Bounds from closed walks for the mass-imbalanced Hubbard model on the decorated diamond lattice at n = 1

Spin-½ electrons move on an infinite three-dimensional lattice with sites A, B, C, D, E and F in each cell. Each cell's bonds, with the far end's cell offset in brackets, are A–C, B–C, B–D, B–E, B–F, D–A(1,0,0), E–A(0,1,0), F–A(0,0,1). Coordination numbers are 4 for A and B, and 2 for C, D, E and F.

  H = Σ_bonds [−t↑ T↑_ij − t↓ T↓_ij] + Σ_sites U d_i,

with T↑_ij = c†_i↑ c_j↑ + h.c., T↓_ij = c†_i↓ c_j↓ + h.c., n_i = n_i↑ + n_i↓ and d_i = n_i↑ n_i↓. Here t↑ = 1, t↓ = 0.8 and U = 4. There is n = 1 electron per site, with any magnetization, and e is the ground-state energy per site. What do closed walks prove about e and ⟨d⟩?

Bounds are rounded outwards (lower ones down, upper ones up), and a tiny safety margin can shift even round values. Gaps come from the printed bounds, as does the percentage after “at least”, which is rounded down.

The Langer–Mattis bound. The lattice is bipartite, with A and B on one side and C, D, E and F on the other, so averaging over particle–hole conjugation makes every ⟨n_iσ⟩ = ½. Then b_iσ = (2n_i,−σ − 1)c_iσ has {b, b†} = 1 and ⟨{c, b†}⟩ = 0, so c and b obey Pauli's principle as two orbitals would. Since d = (c†b + b†c)/4 + n_σ/2, H is quadratic in them apart from U/4 per site, and a level ε of the spin-up hopping matrix gives the block [[ε, 5/9], [5/9, 0]] for spin up and 0.8 times that for spin down, with U shared in the ratio of the hoppings. Filling the negative levels gives
  e ≥ 1 − avg √(0.81ε² + 1),
where avg is the mean over that matrix's spectrum. The Fermi sea of the mean hopping in a staggered magnetic field ±Δ has ⟨d_i⟩ = ¼ − m_i², m_i being its staggered shift of ⟨n_i↑⟩. With |U|m² ≥ 2Δm − Δ²/|U|,
  e ≤ 1 + Δ²/4 − avg √(0.81ε² + Δ²).

At wave vector k the levels solve ε⁶ − 8ε⁴ + (12 − 2 cos k₁ − 2 cos k₂ − 2 cos k₃ − 2 cos(k₁ − k₃) − 2 cos(k₁ − k₂) − 2 cos(k₂ − k₃))ε² = 0. Let w count the walks of j steps to each site. Then Σw², averaged over the start, is M_2j = avg ε^2j.
  From A (and likewise B), by j:
    1: 1 on D(−1,0,0), E(0,−1,0), F(0,0,−1), C. Σw² = 4.
    2: 4 on A; 1 on B(−1,0,0), B(0,−1,0), B(0,0,−1), B. Σw² = 20.
    3: 5 on D(−1,0,0), E(0,−1,0), F(0,0,−1), C; 1 on C(−1,0,0), E(−1,0,0), F(−1,0,0), C(0,−1,0), D(0,−1,0), F(0,−1,0), C(0,0,−1), D(0,0,−1), E(0,0,−1), D, E, F. Σw² = 112.
    4: 20 on A; 8 on B(−1,0,0), B(0,−1,0), B(0,0,−1), B; 1 on A(−1,0,0), A(−1,0,1), A(−1,1,0), A(0,−1,0), A(0,−1,1), A(0,0,−1), A(0,0,1), A(0,1,−1), A(0,1,0), A(1,−1,0), A(1,0,−1), A(1,0,0). Σw² = 668.
    5: 28 on 4 sites; 9 on 12 sites; 1 on 36 sites. Σw² = 4144.
    6: 112 on A; 55 on 4 sites; 12 on 12 sites; 2 on 12 sites; 1 on 12 sites. Σw² = 26432.
  From C (and likewise D, E and F), by j:
    1: 1 on A, B. Σw² = 2.
    2: 2 on C; 1 on D(−1,0,0), E(0,−1,0), F(0,0,−1), D, E, F. Σw² = 10.
    3: 5 on A, B; 1 on B(−1,0,0), B(0,−1,0), B(0,0,−1), A(0,0,1), A(0,1,0), A(1,0,0). Σw² = 56.
    4: 10 on C; 6 on 6 sites; 1 on 18 sites. Σw² = 334.
    5: 28 on A, B; 9 on 6 sites; 1 on 18 sites. Σw² = 2072.
    6: 56 on C; 37 on 6 sites; 10 on 18 sites; 2 on 6 sites; 1 on 42 sites. Σw² = 13216.
So M_2 = (2 × 4 + 4 × 2)/6 = 8/3, M_4 = (2 × 20 + 4 × 10)/6 = 40/3, M_6 = (2 × 112 + 4 × 56)/6 = 224/3, M_8 = (2 × 668 + 4 × 334)/6 = 1336/3, M_10 = 8288/3 and M_12 = 52864/3.

In x = ε², the square root has negative even derivatives and positive odd ones. So Gauss's quadrature overestimates its mean, and Radau's, with an extra node at x = 0, underestimates it.
  One Gauss node, at M_2: e ≥ 1 − √(0.81 × 8/3 + 1) ≥ −0.7777.
  One Radau node, at M_4/M_2 = 5 with weight M_2²/M_4 = 8/15, and Δ = 1.6: 1 + 0.64 − (7/15) × 1.6 − (8/15)√(0.81 × 5 + 2.56) gives e ≤ −0.4778.
More nodes are zeros of the orthogonal polynomials P_(j+1) = εP_j − a_j P_(j−1), with a_j = 8/3, 7/3, 9/7, 19/7, 21/19, 203/57. Each sum is of weight × square root, and its bound is certified from unrounded values.
  Gauss, to M_6: 7x² − 44x + 24 = 0 at 0.60337 and 5.68234; 0.59376 × 1.22014 + 0.40624 × 2.36700 ≈ 1.68604, so e ≥ −0.6861.
  Radau, to M_8, Δ = 1.6: x² − 9x + 17 = 0 at 2.69722 and 6.30278; 0.37255 × 1.60000 + 0.35723 × 2.17824 + 0.27022 × 2.76862 ≈ 2.12235, so e ≤ −0.4823.
  Gauss, to M_10: 19x³ − 192x² + 455x − 72 = 0 at 0.17027, 3.41177 and 6.52322; 0.44169 × 1.06673 + 0.33763 × 1.93998 + 0.22068 × 2.50675 ≈ 1.67935, so e ≥ −0.6794.
  Radau, to M_12, Δ = 1.6: 3x³ − 41x² + 168x − 193 = 0 at 1.92801, 4.82950 and 6.90916; 0.35060 × 1.60000 + 0.25595 × 2.03019 + 0.26216 × 2.54399 + 0.13129 × 2.85594 ≈ 2.12248, so e ≤ −0.4824.
Walks of 16 steps give −0.6787 ≤ e ≤ −0.4824, and of 24 or 32 steps give −0.6786 ≤ e ≤ −0.4824, in <0.1 s. By Radau's rule the lower formula is at most −0.6785.

Anderson's bound instead spreads one cell of H − μN over equivalent terms of an operator h on the sites A000 B000 C000 D000 E000 F000, numbered from 1, and takes its lowest level over all particle numbers. Sites are named by position, so B100 is site B of cell (1,0,0). The best weights, at μ = 2, round to
  h = −0.67 T↓_13 − 2.03 T↓_23 − 3.7(T↓_24 + T↓_25 + T↓_26)/3 − 0.66 T↑_13 − 2.51 T↑_23 − 4.83(T↑_24 + T↑_25 + T↑_26)/3 − 0.47 d_1 + 8.47 d_2 + 10.66 d_3 + 5.34(d_4 + d_5 + d_6)/3 + 0.24 n_1 − 4.24 n_2 − 5.33 n_3 − 2.67(n_4 + n_5 + n_6)/3.
With 0, 1, 2, … electrons the lowest levels are about 0.00, −7.88, −12.83, −14.48, −15.21, −15.905, −15.898, −15.895, −15.20, −14.47, −12.82, −7.87, 0.00. The proved minimum gives e ≥ [−15.9046 + 2 × 6]/6 ≥ −0.6508. A separate certificate, not shown, has less rounded coefficients, and its own minimum over all particle numbers gives −0.6497.
Below, U varies, and the best bounds' gap is relative to |upper bound|.
U | Langer–Mattis | cluster | upper bound | gap
1 | −1.0011 | −1.0318 | −0.9395 | 6.6%
2 | −0.8729 | −0.8856 | −0.7487 | 17%
4 | −0.6786 | −0.6497 | −0.4824 | 35%
8 | −0.4490 | −0.3751 | −0.2619 | 43%
16 | −0.2550 | −0.1874 | −0.1339 | 40%
The cluster is better at U = 4, 8 and 16. At large U the two formulas tend to −4.32/|U| and −2.16/|U|.

At U = 4, a Hartree–Fock state (local spins up to 0.42, a net spin of 0.17 per site) improves the upper bound to −0.4889, so at least 3% of the gap between the two 32-step bounds lies on the upper side. Thus −0.6497 ≤ e ≤ −0.4889. The lower bound comes from the separate certificate for the cluster. Since e is concave in U with slope ⟨d⟩, the chord to U = 8 gives ⟨d⟩ ≥ (−0.3751 + 0.4889)/4 ≥ 0.028, and that to U = 0 gives ⟨d⟩ ≤ (−0.4889 + 1.1666)/4 ≤ 0.170. The bound −1.1666 at U = 0 is from the same Gauss rule. Uncertified, the lower formula's slope is 0.080, and the best trial state has 0.098.